Lower bounds from spin-reflection positivity for a seven-site cluster with nine bonds in the attractive Hubbard model

The seven sites have one orbital each, and the nine bonds are 1–2–3–4–5, 1–4, 2–5, 2–6, 2–7 and 4–6. The Hamiltonian is H = −t Σ hᵢⱼ + U Σ nᵢ↑nᵢ↓, where hᵢⱼ = Σσ (c†ᵢσ cⱼσ + h.c.) hops along a bond. Here t = 1 and U = −6, so energies are in units of t.

E(N) is the lowest energy of this finite lattice model with N electrons. We certify E(4) and its even neighbours.

Bounds are rounded outwards (lower ones down, upper ones up), unless marked ≈. Differences and percentages come from the printed numbers, and errors marked < are rounded up.

Every multiplet of 4 electrons has a state with two of each spin. Its amplitudes form a 21×21 matrix W, indexed by the up and down occupations a and b. H acts as L(W) = TW + WT + D∘W, where T is the one-body operator for two spinless fermions, ∘ multiplies entries and D(a, b) = −6a·b. So D is minus a Gram matrix.

Replacing a Hermitian W by |W| can't raise that term and changes no other, so some lowest state has W₀ ⪰ 0 (Lieb). If W ≻ 0 and L(W) ⪰ eW, then E(4) tr(W₀W) = tr(W₀L(W)) ≥ e tr(W₀W). This matrix form of Barta's bound needs only 21×21 factorizations for 441 amplitudes. The one-electron levels are ±2.921, ±0.685 and 0 (three times). W = 1 has L(W) = 2T − 12, so the lowest two give e ≈ 2×(−3.606) − 12 = −19.212. The best determinant found gives −14.64794 and a converged Lanczos vector −14.96145. Errors below are measured from the latter, as shares of the correlation energy between the two, 0.31351.

The matrix exp(−βT) is a number-projected BCS state, and multiplying its entries by exp(−gD), a Gutzwiller factor, keeps it positive. With tr W² = 1 and δ = 10⁻⁷ added to the diagonal, the largest e and the Rayleigh quotient bracket E(4) (a dash is below −100):

β | g = 0 | g = 0.05 | g = 0.1 | g = 0.2 | g = 0.3
0.15 | [−16.8, −13.9] | [−17.3, −13.5] | [−17.7, −13.2] | [−18.3, −12.7] | [−18.7, −12.4]
0.3 | [−18.0, −14.54] | [−16.0, −14.37] | [−16.6, −14.03] | [−17.6, −13.3] | [−18.3, −12.7]
0.4 | [−28, −14.52] | [−16.0, −14.59] | [−16.1, −14.36] | [−17.2, −13.6] | [−18.0, −12.9]
0.7 | [–, −13.8] | [−23.1, −14.53] | [−15.49, −14.71] | [−16.6, −14.18] | [−17.6, −13.4]
1.5 | [–, −12.8] | [−33, −13.9] | [−20.0, −14.56] | [−16.8, −14.52] | [−17.5, −13.7]
3 | [–, −12.2] | [−39, −13.5] | [−23.2, −14.31] | [−17.7, −14.55] | [−17.8, −13.8]

The best lower bound here, at β = 0.7 and g = 0.1, errs by 169%, and the best upper bound, at the same point, by 80%. Lanczos vectors grown from W = 1 needn't be positive, so δ is tuned for their lower bounds.

steps | least eigenvalue of W | δ | E(4) ≥ | error | E(4) ≤ | error
4 | 0.05 | 0.03 | −15.54 | 185% | −14.669 | 93%
8 | 0.03 | 0.03 | −15.40 | 140% | −14.938 | 7.5%
12 | 0.03 | 0.003 | −15.059 | 31% | −14.96127 | 0.057%
16 | 0.03 | 10⁻⁴ | −14.9669 | 1.7% | −14.96145 | <0.004%

After 32 Lanczos steps, W's eigenvalues begin 0.873, 0.258, 0.175, 0.175 and 0.175. With δ = 10⁻⁷ it proves −14.96147 ≤ E(4) ≤ −14.96145, in <0.01 s. Other sectors go the same way.

N | size of W | free electrons | E(N) ≥ | E(N) ≤ | E(N) − E(N − 2)
2 | 7 | −5.842 | −8.2509 | −8.2508 | –
4 | 21 | −7.212 | −14.9615 | −14.9614 | [−6.7107, −6.7105]
6 | 35 | −7.212 | −20.9615 | −20.9614 | [−6.0001, −5.9999]
8 | 35 | −7.212 | −26.9615 | −26.9614 | [−6.0001, −5.9999]

So at N = 4 the next pair costs 0.7104 to 0.7108 more than the last, against 1.370 for free electrons.